The vertical singlet–triplet gap of quinoxaline, by partitioning

Quinoxaline, C₈H₆N₂, has the SMILES c1ccc2nccnc2c1, whose order numbers its heavy atoms. It is held planar, with these (y, z) in Å and their images under y → −y: C1 (−0.71, −2.23), C3 (1.41, −1.04), C4 (0.72, 0.20), N5 (1.42, 1.37), C6 (0.71, 2.47). Hydrogens lie on the outer bisectors, with C–H = 1.09 Å. Ĥ is the Coulomb Hamiltonian of 8 of its 10 valence π electrons (60 electrons in all are frozen) in 8 orbitals: π₂² π₃² π₄² π₅² of Hartree–Fock (RHF) in 6-31G, and the lowest 4 of the 5 virtual π combinations closest to the STO-3G space. Its rounded integrals define a finite-basis problem, not the continuum one. Energies are in mEh, with totals counted from E(RHF) = −415.158 Eh. The Fock levels are π₂ −479 (20% each on C1 and C2), π₃ −459 (28% each on N5 and N8), π₄ −341 (19% each on C4 and C9), π₅ −325 (28% each on C10 and C3), π₆ 125 (22% each on N5 and N8), π₇ 180 (21% each on C4 and C9), π₈ 254 (23% each on C10 and C3) and π₉ 343 (19% each on C6 and C7). Percentages are uncertified weights of orbitals on atoms and, below, of vectors in excitations i → a of the RHF determinant (only the largest are listed). The active orbitals are then relaxed to minimize the mean energy of the two states below (CASSCF), and keep their names.

Bound G = E(triplet) − E(singlet) between the lowest states of each spin in these orbitals (labels in C₂v), from growing sets of perturbatively selected configurations. Bounds are rounded outwards. Widths are taken from the printed bounds; other table entries, intermediate steps and diagnostics use unrounded values.

As an exception, the bounds on G come from the printed bounds on the two energies. The Ritz bound U is rounded up.

Each set starts from the heaviest configuration in its spin's lowest state, as found by an untimed diagonalization. The kept configurations give a Ritz bound U, with residual r. Replacing Ĥ's block among the others by anything smaller gives a lower bound, as a small Schur complement. Two choices are a flat floor q, and a scaled diagonal U + κ(D − U), with D each configuration's mean energy. The best q and κ are found from that whole block, and proved by Cholesky factorizations. For small r, the scaled bound is usually about U − e₂/κ, where e₂ = Σr²/(D − U) is the second-order correction.

The singlet (900 ¹A₁ states) starts from RHF's occupations. Its largest second-order terms are 10.0 (π₄ π₅ → π₆ π₇), 6.30 (π₄² → π₇²) and 5.09 (π₃ π₅ → π₆ π₈). With a residual norm of 246.87 and q = 98, the flat bound is 49.86 − √(48.14² + 246.87²) ≈ −201.7.
kept | ms | U | ‖r‖ | q | flat bound | e₂ | κ | scaled bound | state that limits κ
1 | 210 | 1.8 | 247 | 98 | −201.7 | 86.5 | 0.21 | −180.7 | 25% π₅ → π₇
6 | 190 | −17.8 | 228 | 98 | −202.2 | 66.4 | 0.24 | −174.4 | 25% π₅ → π₇
20 | 170 | −53.2 | 176 | 110 | −177.3 | 32.7 | 0.32 | −139.7 | 27% π₅ → π₇
67 | 160 | −82.8 | 101 | 213 | −126.0 | 7.77 | 0.50 | −100.7 | 29% π₅ → π₇
175 | 200 | −89.2 | 63.2 | 347 | −100.3 | 2.63 | 0.57 | −94.4 | 3.3% π₃ π₄² π₅ → π₆ π₇ π₈ π₉
406 | 320 | −91.78 | 29.2 | 452 | −93.58 | 0.496 | 0.67 | −92.58 | 3.0% π₃ π₄ π₅ → π₈ π₉²
With 175 kept, the scaled bound is 2.0 under the uncertified −92.359, and the flat one 7.9. Plain U − e₂ is no bound: with 1 kept it gives −84.7, above that −92.359.

The triplet (1184 ³B₂ states) starts from π₅ → π₆. Left outside is a state that is 76% π₄ → π₇, too low for a useful κ. With a residual norm of 243.78 and q = 98, the flat bound is 132.56 − √(34.56² + 243.78²) ≈ −113.7.
kept | ms | U | ‖r‖ | q | flat bound | e₂ | κ | scaled bound | state that limits κ
1 | 210 | 167.2 | 244 | 98 | −113.7 | – | – | – | 76% π₄ → π₇
6 | 490 | 112.3 | 226 | 185 | −80.3 | 69.2 | 0.16 | −61.0 | 26% π₂ → π₇
26 | 420 | 93.0 | 203 | 186 | −81.1 | 53.2 | 0.20 | −53.0 | 25% π₂ → π₇
82 | 400 | 57.6 | 142 | 260 | −31.2 | 20.4 | 0.40 | 5.6 | 26% π₂ → π₇
222 | 380 | 39.1 | 87.9 | 384 | 12.5 | 6.06 | 0.53 | 26.1 | 10% π₄ π₅ → π₇²
533 | 670 | 33.3 | 47.3 | 429 | 26.4 | 1.50 | 0.65 | 30.7 | 4.1% π₄ π₅ → π₇²
With 222 kept, the scaled bound is 5.5 under the uncertified 31.558, and the flat one 19. Plain U − e₂ is no bound: with 6 kept it gives 43.1, above that 31.558. Ignoring the signs outside the kept 222, as Gershgorin's discs do, would cut κ from 0.53 to −0.73.

Factorizations show that no other symmetry of either spin in this space falls below its bound. Row by row, with the better lower bound, G lies in [−115.5, 347.9], [−43.2, 286.7], [0.2, 232.7], [88.4, 158.3], [115.3, 133.5] and [122.48, 125.88]. The last is [3.332, 3.426] eV, with a width of 2.7% of the uncertified |G| = 123.9 mEh. In this space the singlet is lower, as row 3 is the first to show.